Handy–Bessis bounds for the double well x¹⁰ − 2x⁶

A particle on the whole line has H = ½p² + V, with V = x¹⁰ − 2x⁶ and ħ = m = 1. V has local minima of −1.05 at x ≈ ±1.05; a local maximum of 0 at x = 0. Bound the lowest level, E₀.

Bounds, including derived ones, are rounded outwards (lower ones down, upper ones up). Widths come from the printed numbers.

The lowest state has no node, so μₜ = ∫xᵗψ dx are the moments of a positive measure. For a test function h, (H − E)h = R with
  R = −0.5h″ + (x¹⁰ − 2x⁶ − E)h.
At E = E₀, ∫Rψ dx = 0. Taking h = xᵗ for even t gives
  μₜ₊₁₀ − 2μₜ₊₆ − Eμₜ − 0.5t(t − 1)μₜ₋₂ = 0
With μ₀ = 1, in terms of E, μ₂, μ₄, μ₆ and μ₈,
  μ₁₀ = E + 2μ₆
  μ₁₂ = 1 + Eμ₂ + 2μ₈
  μ₁₄ = 2E + 6μ₂ + Eμ₄ + 4μ₆
  μ₁₆ = 2 + 2Eμ₂ + 15μ₄ + Eμ₆ + 4μ₈
  μ₁₈ = 4E + 12μ₂ + 2Eμ₄ + 36μ₆ + Eμ₈

Their Hankel matrix must be positive. For instance,
  μ₆μ₁₀ − μ₈² = Eμ₆ + 2μ₆² − μ₈² ≥ 0
  μ₈μ₁₂ − μ₁₀² = −E² − 4Eμ₆ + μ₈ + Eμ₂μ₈ − 4μ₆² + 2μ₈² ≥ 0
Where that fails, some h has R > 0, which the integral above forbids at E₀. At E = 0,
  h = x⁶ − 4x⁴ − x² + 13
  h″ = 30x⁴ − 48x² − 2
  R = x¹⁶ − 4x¹⁴ − 3x¹² + 21x¹⁰ + 2x⁸ − 26x⁶ − 15x⁴ + 24x² + 1
R is positive, with minimum 0.40 at x ≈ ±1.06. As h > 0 too, the local energy E + R/h exceeds E, and E₀ > 0 (Barta).
At E = 0.9,
  h = x⁶ − 20x⁴ + 130x² − 160
  h″ = 30x⁴ − 240x² + 260
  R = x¹⁶ − 20x¹⁴ + 128x¹² − 120x¹⁰ − 260x⁸ + 319.1x⁶ + 3x⁴ + 3x² + 14
R is positive, with minimum 14 at x = 0. Here h changes sign at x ≈ ±1.26. Kept only where h < 0, so that hR < 0, the test function is a trial state of energy below E, so E₀ < 0.9.
The table has the best bounds found as more moments are used, each with an exactly checked h. Diagonalization guides the search for E. The interval's width is relative to the first excitation energy, E₁ − E₀ ≈ 1.47.

moments up to | largest parity block | E₀ | width | seconds
x¹⁰ | 3 | ≥ −1.06 | — | 0.02
x¹² | 4 | ≥ −1.06 | — | 0.02
x¹⁴ | 4 | ≥ −0.83 | — | 0.02
x¹⁶ | 5 | [0.09, 0.74] | 0.44 | 0.03
x²⁰ | 6 | [0.30, 0.50] | 0.14 | 0.04
x²⁴ | 7 | [0.398, 0.450] | 0.035 | 0.03
x²⁸ | 8 | [0.410, 0.4214] | 0.0078 | 0.06
x³² | 9 | [0.4165, 0.4190] | 0.0017 | 0.07
x⁴⁰ | 11 | [0.417356, 0.41747] | 7.8×10⁻⁵ | 0.1

Any positive factor may multiply both the measure and the test function, which changes the recursion. With moments up to x²⁰, and factors scaled to the diagonalized state's size:

factor | E₀ | width
exp(−0.3x²) | [0.32, 0.54] | 0.15
exp(−0.8x²) | [0.369, 0.59] | 0.15
exp(−2x²) | [0.19, 0.50] | 0.21
exp(−0.2x⁴) | [0.388, 0.51] | 0.083
exp(−0.5x⁴) | [0.376, 0.441] | 0.044
exp(−1.3x⁴) | [−0.57, 0.57] | 0.78

With the factor exp(−0.5x⁴),
  R = −0.5h″ + 2x³h′ + (x¹⁰ − 4x⁶ + 3x² − E)h
  μₜ₊₁₀ − 4μₜ₊₆ + (2t + 3)μₜ₊₂ − Eμₜ − 0.5t(t − 1)μₜ₋₂ = 0
At E = 0.36,
  h = x¹⁰ − 5x⁸ + 22x⁴ − 19x² + 52
  h′ = 10x⁹ − 40x⁷ + 88x³ − 38x
  h″ = 90x⁸ − 280x⁶ + 264x² − 38
  R = x²⁰ − 5x¹⁸ − 4x¹⁶ + 42x¹⁴ + 4x¹² − 131.36x¹⁰ + 32.8x⁸ + 174x⁶ − 140.92x⁴ + 30.84x² + 0.28
R is positive, with minimum 0.28 at x = 0. Also h > 0, so E₀ > 0.36.
At E = 0.45,
  h = x⁸ + 10x⁶ − 34x⁴ + 29.4x² − 66
  h′ = 8x⁷ + 60x⁵ − 136x³ + 58.8x
  h″ = 56x⁶ + 300x⁴ − 408x² + 58.8
  R = x¹⁸ + 10x¹⁶ − 38x¹⁴ − 10.6x¹² + 89x¹⁰ + 31.95x⁸ − 142.5x⁶ + 71.1x⁴ − 7.23x² + 0.3
R is positive, with minimum 0.057 at x ≈ ±0.848. Here h changes sign at x ≈ ±1.61, so E₀ < 0.45.

moments up to | E₀ with this factor | width | seconds
x¹⁰ | ≥ −1.44 | — | 0.03
x¹² | [−0.23, 1.10] | 0.90 | 0.03
x¹⁴ | [0.17, 1.10] | 0.63 | 0.03
x¹⁶ | [0.17, 0.464] | 0.20 | 0.03
x²⁰ | [0.376, 0.441] | 0.044 | 0.04
x²⁴ | [0.4147, 0.426] | 0.0077 | 0.05
x²⁸ | [0.4158, 0.41765] | 0.0013 | 0.06
x³² | [0.417343, 0.41764] | 2.0×10⁻⁴ | 0.08
x⁴⁰ | [0.4173835, 0.4173898] | 4.3×10⁻⁶ | 0.1

E₀ is concave in the coefficient of x⁶ in V, with slope ⟨x⁶⟩. The same method gives E₀ ≥ 0.3926923 at −2.1 and E₀ ≥ 0.4406809 at −1.9. The chords to E₀ ≤ 0.4173898 at −2 put ⟨x⁶⟩ in [0.232, 0.247], and diagonalization gives 0.240.

Perturbation theory about the oscillator 8x², whose lowest state is exp(−2x²), multiplies that state by 1 + h₁ + h₂ + …, with
  h₁ = (506145x² + 19500x⁴ + 20800x⁶ − 17280x⁸ − 12288x¹⁰)/491520
Its partial sums, of the terms as rounded, compare with the best bounds on E₀ as follows.

order | energy term | sum | (sum − nearer bound)/(E₁ − E₀)
0 and 1 | 31793/32768 ≈ 0.970 | 0.970 | 0.38
2 | ≈ −0.278 | 0.692 | 0.19
3 | ≈ −0.048 | 0.644 | 0.15
4 | ≈ −4.248 | −3.604 | −2.7
5 | ≈ 454.073 | 450.469 | 310

Let E* be the lowest level for odd states. With test functions x exp(−0.5x⁴) h,
  R = −0.5h″ + (2x³ − x⁻¹)h′ + (x¹⁰ − 4x⁶ + 5x² − E)h
  μₜ₊₁₀ − 4μₜ₊₆ + (2t + 5)μₜ₊₂ − Eμₜ − 0.5t(t + 1)μₜ₋₂ = 0
  μ₁₀ = E − 5μ₂ + 4μ₆
  μ₁₂ = 3 + Eμ₂ − 9μ₄ + 4μ₈
  μ₁₄ = 4E − 10μ₂ + Eμ₄ + 3μ₆
At E = 1.8,
  h = x¹⁰ − 2x⁸ − 20x⁶ + 64x⁴ − 70x² + 115
  h′ = 10x⁹ − 16x⁷ − 120x⁵ + 256x³ − 140x
  h″ = 90x⁸ − 112x⁶ − 600x⁴ + 768x² − 140
  R = x²⁰ − 2x¹⁸ − 24x¹⁶ + 72x¹⁴ + 35x¹² − 184.8x¹⁰ − 111.4x⁸ + 480x⁶ − 325.2x⁴ + 61x² + 3
R is positive, with minimum 0.39 at x ≈ ±0.733. Also h > 0, so E* > 1.8.
At E = 1.98,
  h = x⁶ − 2.9x⁴ + 3.4x² − 5.6
  h′ = 6x⁵ − 11.6x³ + 6.8x
  h″ = 30x⁴ − 34.8x² + 6.8
  R = x¹⁶ − 2.9x¹⁴ − 0.6x¹² + 6x¹⁰ + 3.4x⁸ − 17.28x⁶ + 15.342x⁴ − 5.732x² + 0.888
R is positive, with minimum 0.034 at x ≈ ±0.880. Here h changes sign at x ≈ ±1.56, so E* < 1.98.
Moments up to x⁴⁰ put E* in [1.8915475, 1.891562], and E* − E₀ in [1.4741577, 1.4741785].